Exact dimer ground states of a spin-(½, ½, 3/2) chain with one dimer and a lone spin per cell

Each cell n ∈ ℤ has spins aₙ, bₙ and cₙ of lengths ½, ½ and 3/2 (ħ = 1), in that order. With Tₙ = aₙ + bₙ,

H = D + λV, D = Σₙ 0.5 Tₙ², V = Σₙ [aₙ·Tₙ₊₁ + cₙ·Tₙ₊₁ + aₙ₊₁·Tₙ].

Singlets on these dimers have energy 0. Bracket the range −λ₋ ≤ λ ≤ λ₊ in which no state is lower.

Bounds are rounded outwards (lower ones down, upper ones up). Percentages come from the printed bounds.

If C is a spin, or a sum of spins, outside a dimer of total spin T, and has length at most ℓ, then −r T²/2 ≤ C·T ≤ ℓ T²/2, with r = 1 for ℓ = ½ and ℓ + 1 otherwise, the triplet being the worst case. H ≥ 0 as long as each dimer's term in D pays for its terms in λV.

For λ > 0, the terms of V, grouped by dimer, obey (aₙ₋₁ + cₙ₋₁ + aₙ₊₁)·Tₙ ≥ −(7/2) Tₙ²/2, so λ₊ ≥ 2/7.

Any state with ⟨λV⟩ < 0 wins once |λ| > ⟨D⟩/|⟨V⟩|. Trial states that gained little or nothing are left out. As a product state that repeats every two cells, couple c₁ with b₂ to total spin 1, pointing up, so that ⟨c₁·b₂⟩ = −5/4, ⟨cᶻ₁⟩ = 5/4 and ⟨bᶻ₂⟩ = −1/4; likewise c₂ with b₃, pointing down; point a₁ up and a₂ down. Per cell this has ⟨D⟩ = 7/8 and ⟨V⟩ = −21/8, so λ₊ ≤ 1/3. The best state of a finite run, with singlets and unpolarized lone spins elsewhere, gives λ₊ ≤ 0.3260 on a₁…b₃ (total spin 0) and 0.3182 on c₁…b₄ (½). Matrix-product states of bond dimension χ give λ₊ ≤ 0.9313/3.1060 ≤ 0.2999 (χ = 4), 0.8463/2.8624 ≤ 0.2957 (χ = 8) and 0.8342/2.8272 ≤ 0.2951 (χ = 16). Sharing each term among its copies in a cluster, equally or optimally, gives these lower bounds on λ₊:

best cluster tried of each length | equal shares | optimized | short of 0.2951 by | time
a₁…b₂ | 0.186 | 0.255 | 14% | 0.03 s
c₁…b₃ | 0.259 | 0.259 | 12% | 0.04 s
a₁…a₃ | 0.177 | 0.2857 | 3.2% | 0.05 s
c₁…a₄ | 0.268 | 0.2857 | 3.2% | 0.2 s
c₁…b₄ | 0.274 | 0.28575 | 3.2% | 0.9 s
a₁…a₄ | 0.214 | 0.2864 | 2.9% | 4 s

So 0.2864 ≤ λ₊ ≤ 0.2951. The lower bound comes from the row a₁…a₄, and the upper from the state with χ = 16, by separate certificates that are not printed.

For λ < 0, the terms of −V, grouped by dimer, obey −(aₙ₋₁ + cₙ₋₁ + aₙ₊₁)·Tₙ ≥ −(5/2) Tₙ²/2, so λ₋ ≥ 2/5.

As a product state that repeats every cell, point a₁, b₁, c₁ up. Per cell this has ⟨D⟩ = 1 and ⟨V⟩ = 5/2, so λ₋ ≤ 2/5. So λ₋ = 2/5 exactly.